The second electron miniband of an InGaAs-based superlattice with five layers in 12.5 nm

At zero in-plane momentum, an electron's envelope u(z) has H = −(d/dz) p (d/dz) + V, with p = (38.1/m) meV nm² for a relative mass m. These model layers repeat without end:

layer | material | d (nm) | V (meV) | m
1 | In0.52Al0.48As | 2 | 520 | 0.075
2 | In0.53Ga0.47As | 3.5 | 0 | 0.043
3 | InP | 2.5 | 240 | 0.08
4 | In0.52Al0.48As | 1.5 | 520 | 0.075
5 | InP | 3 | 240 | 0.08

Enclose miniband 2 for all Bloch vectors, in meV.

All bounds are rounded outwards (lower ones down, upper ones up). Widths, gaps and percentages come from the printed bounds.

A free (Neumann) cut lets u jump, so it can only lower the levels. A hard (Dirichlet) one forces u = 0, and can only raise them. Neither leaves any dependence on the Bloch vector. Cutting all five interfaces leaves boxes with levels V + p(jπ/d)², from j = 0 if free and j = 1 if hard. Here p ≈ 508.0, 886.05, 476.3, 508.0, 476.3 and pπ²/d² ≈ 1253, 713.9, 752.1, 2228, 522.3. Rounded outwards, the free levels start 0, 240, 240 and the hard ones 714, 763, 993.

Cutting through the middles of layers 1 and 4 leaves two wells.

between layers | lowest free levels ≥ | lowest hard levels ≤
1 and 4 | 130.2, 410.9 | 169.1, 590.7
4 and 1 | 327.2, 624.6 | 477.0, 1165.9

Sorted, these put miniband 2 in [327.2, 477.0] and miniband 3 above 410.9, which doesn't separate them.

Each level is certified by a count. A layer's solution with end values u and w gives ⟨H − E⟩ = a(u² + w²) − 2buw, where q = √(|E − V|/p), a = pq cot qd and b = pq/sin qd (hyperbolic if E < V). Adding these forms gives an exact Schur complement, a cyclic matrix in which neighbouring interfaces couple by −b (the last by +b if u is antiperiodic). So the levels below E number Σ ⌊qd/π⌋, over layers with E > V, plus that matrix's negative pivots (Wittrick–Williams).

By Floquet theory the bottom of miniband 2 is the second antiperiodic level. At E = 357.8, with p and q unrounded in the later columns:

layer | E − V | q | qd | a | b
1 | −162.2 | 0.5651 | 1.130 | 353.92 | 207.03
2 | 357.8 | 0.6355 | 2.224 | −431.00 | 709.08
3 | 117.8 | 0.4973 | 1.243 | 80.45 | 250.15
4 | −162.2 | 0.5651 | 0.848 | 416.13 | 301.28
5 | 117.8 | 0.4973 | 1.492 | 18.70 | 237.60

From the interface before layer 1, the diagonal is 372.62, −77.08, −350.55, 496.58, 434.83 and the corner entry 237.60. These rounded entries have pivots 373, −192, 2267, 469, 0.49, of the same signs as the exact ones, so the count is 0 + 1 = 1 and the bottom is above 357.8.

The top of miniband 2 is the second periodic level. At E = 385.4:

layer | E − V | q | qd | a | b
1 | −134.6 | 0.5147 | 1.029 | 337.97 | 214.12
2 | 385.4 | 0.6595 | 2.308 | −530.93 | 789.54
3 | 145.4 | 0.5525 | 1.381 | 50.46 | 267.94
4 | −134.6 | 0.5147 | 0.772 | 403.44 | 307.22
5 | 145.4 | 0.5525 | 1.658 | −22.91 | 264.14

From the interface before layer 1, the diagonal is 315.06, −192.96, −480.47, 453.90, 380.53 and the corner entry −264.14. These rounded entries have pivots 315, −338, 1361, 401, −0.49, of the same signs as the exact ones, so the count is 0 + 2 = 2 and the top is below 385.4.

Bisecting on the same count gives the levels for each choice of cut:

cut at | bottom ≥ | top ≤ | excess over the last row's width | time
every interface | 240 | 763 | 1805% | –
every barrier | 327.2 | 477.0 | 446% | 0.2 s
middle of layer 1 only | 346.0 | 393.8 | 74% | 76 ms on average
middle of layer 2 only | 180 | 440 | 847% | –
middle of layer 3 only | 342.6 | 388.0 | 65% | –
middle of layer 4 only | 347.5 | 422.9 | 175% | –
middle of layer 5 only | 354 | 461 | 290% | –
no cut | 357.87 | 385.32 | – | 68 ms

The free cut in layer 1 loses about 12 at the bottom. Adding γu² just after it and subtracting γu² just before it changes nothing in the uncut crystal, but makes the bound 354.77 at γ = −99, 357.86 at γ = −200 and 322.15 at γ = −400 meV nm. These γ are chosen from the uncut crystal's edge state, as about half, once and twice its p(du/dz)/u ≈ −198 there.

With no cut, the bottom is also at most 357.88 and the top at least 385.31, so the width lies in [27.43, 27.45]. Miniband 1 ends in [147.85, 147.86], so the gap below lies in [210.01, 210.03]. Miniband 3 starts in [466.86, 466.87], so the gap above lies in [81.54, 81.56].